Three spinless fermions in a row of four wells, in one dimension

Three spinless fermions (ħ = m = 1) move in the continuum on the whole line, in the potential v(x) = −6 exp(−(x + 3)²/0.5625) − 7 exp(−(x + 1)²/0.5625) − 6.5 exp(−(x − 1)²/0.5625) − 6 exp(−(x − 3)²/0.5625). They have the Gaussian repulsion w(r) = exp(−r²). E is the lowest level, and E′ the second level.

Bounds, including those on v, orbital energies and Onsager's cost, are rounded outwards (lower ones down, upper ones up). Tabulated gaps come from the printed numbers.

Cutting the line at ±7 with Neumann conditions can only lower E, and v ≥ −0.001 outside. With one, two or three particles out there, their repulsion dropped and the rest bounded as below, the energy is at least −9.471 − 0.001 = −9.472, −4.982 − 2 × 0.001 = −4.984 or −3 × 0.001 = −0.003. So a lower bound for |x| < 7 holds on the whole line, up to −9.472.

Inside the cuts, orbitals 1 to 5 have energies of at least −4.9815, −4.5443, −4.0792, −4.0462, −2.0042. Dropping w gives E ≥ −4.9815 − 4.5443 − 4.0792 = −13.6050.

Onsager: w is positive definite, so the three particles with countercharges 0.6, 0.9, 0.8 and 0.5 at −3, −1, 1 and 3 have energy ≥ 0, self-terms included. In place of their repulsion, v gains 0.6w(|x + 3|) + 0.9w(|x + 1|) + 0.8w(|x − 1|) + 0.5w(|x − 3|), at a cost of ½(3 + 0.6² + 0.9² + 0.8² + 0.5²)w(0) + 1.66w(2) + 0.93w(4) + 0.3w(6) ≤ 2.561. The new levels inside the cuts give E ≥ −4.155 − 3.827 − 3.546 − 2.561 = −14.089, worse than dropping w.

A preliminary trial state gives E ≤ −13.47. Bazley's inequality w ≥ P[P(w + c)⁻¹P]⁻¹P − c holds for any projection P and shift c > 0. If P keeps the orbital products with energy under the cutoff −13.47 + 3c, all others stay at or above −13.47, and a finite matrix gives the bound. Projected singly, the pairs in the orbitals (1,2,3), even or odd under exchange, would trade means for harmonic means:
pair | number | ⟨w⟩ | 1/⟨1/(w + 0.5)⟩ − 0.5
(1,2) odd | 1 | 0.142 − 0.082 ≈ 0.060 | 0.044
(1,3) odd | 1 | 0.082 − 0.024 ≈ 0.058 | 0.042
(2,3) odd | 1 | 0.035 − 0.015 ≈ 0.020 | 0.013
First order is about −13.6050 + 0.060 + 0.058 + 0.020 ≈ −13.467. The cutoff −11.97 keeps four states and gives −13.504. The best trial state's main configurations in the first eight orbitals have these uncertified weights.
orbitals | energy | in that matrix's lowest state | in the best trial state
(1,2,3) | −4.9815 − 4.5443 − 4.0792 = −13.6050 | 0.9982 | 0.9946
(1,3,4) | −4.9815 − 4.0792 − 4.0462 = −13.1069 | 0.0014 | 0.0026
(1,2,4) | −4.9815 − 4.5443 − 4.0462 = −13.5720 | 0.0004 | 0.0009
(1,2,5) | −4.9815 − 4.5443 − 2.0042 = −11.5300 | left out | 0.0007
(1,3,5) | −4.9815 − 4.0792 − 2.0042 = −11.0649 | left out | 0.0003
all others | – | under 0.0005 | 0.0009

Rayleigh–Ritz with walls at ±7 gives upper bounds, and gaps are relative to w's effect, 0.129.
c | cutoff | Neumann states | lower | upper | gap | time
0.5 | −11.97 | 4 | −13.504 | −13.469 | 27% | 40 ms
1 | −10.47 | 10 | −13.485 | −13.472 | 10% | 50 ms
2 | −7.47 | 56 | −13.4777 | −13.4748 | 2.2% | 60 ms
3 | −4.47 | 155 | −13.47603 | −13.47551 | 0.40% | 0.10 s
7 | 7.53 | 1210 | −13.4756839 | −13.4756783 | 0.0043% | 1.1 s
At the fixed cutoff −4.47, c = 0.15 gives −13.48093, c = 1.5 gives −13.47648, c = 3 gives −13.47603 and c = 3.3 gives only the omitted states' −4.47 − 3 × 3.3 = −14.37. Altogether −13.4756839 ≤ E ≤ −13.4756783. Even without w, the enclosures of the orbital energies would leave a gap of 2.9×10⁻⁶.

The same method encloses the other states.
state | bound without w (inside the cuts) | main orbitals and weight | lower | upper | minus E
second level | −13.5720 | (1,2,4), over 99% | −13.4385796 | −13.4385739 | [0.0370987, 0.0371100]
third level | −13.1069 | (1,3,4), over 99% | −13.0315810 | −13.0315764 | [0.4440973, 0.4441075]

Other repulsions give:
w | E | E′ − E
0.1 exp(−r²) | [−13.59128, −13.59127] | [0.03321, 0.03323]
0.25 exp(−r²) | [−13.57119, −13.57118] | [0.03368, 0.03370]
0.5 exp(−r²) | [−13.53847, −13.53845] | [0.03462, 0.03465]
1.5 exp(−r²) | [−13.41622, −13.41619] | [0.04027, 0.04033]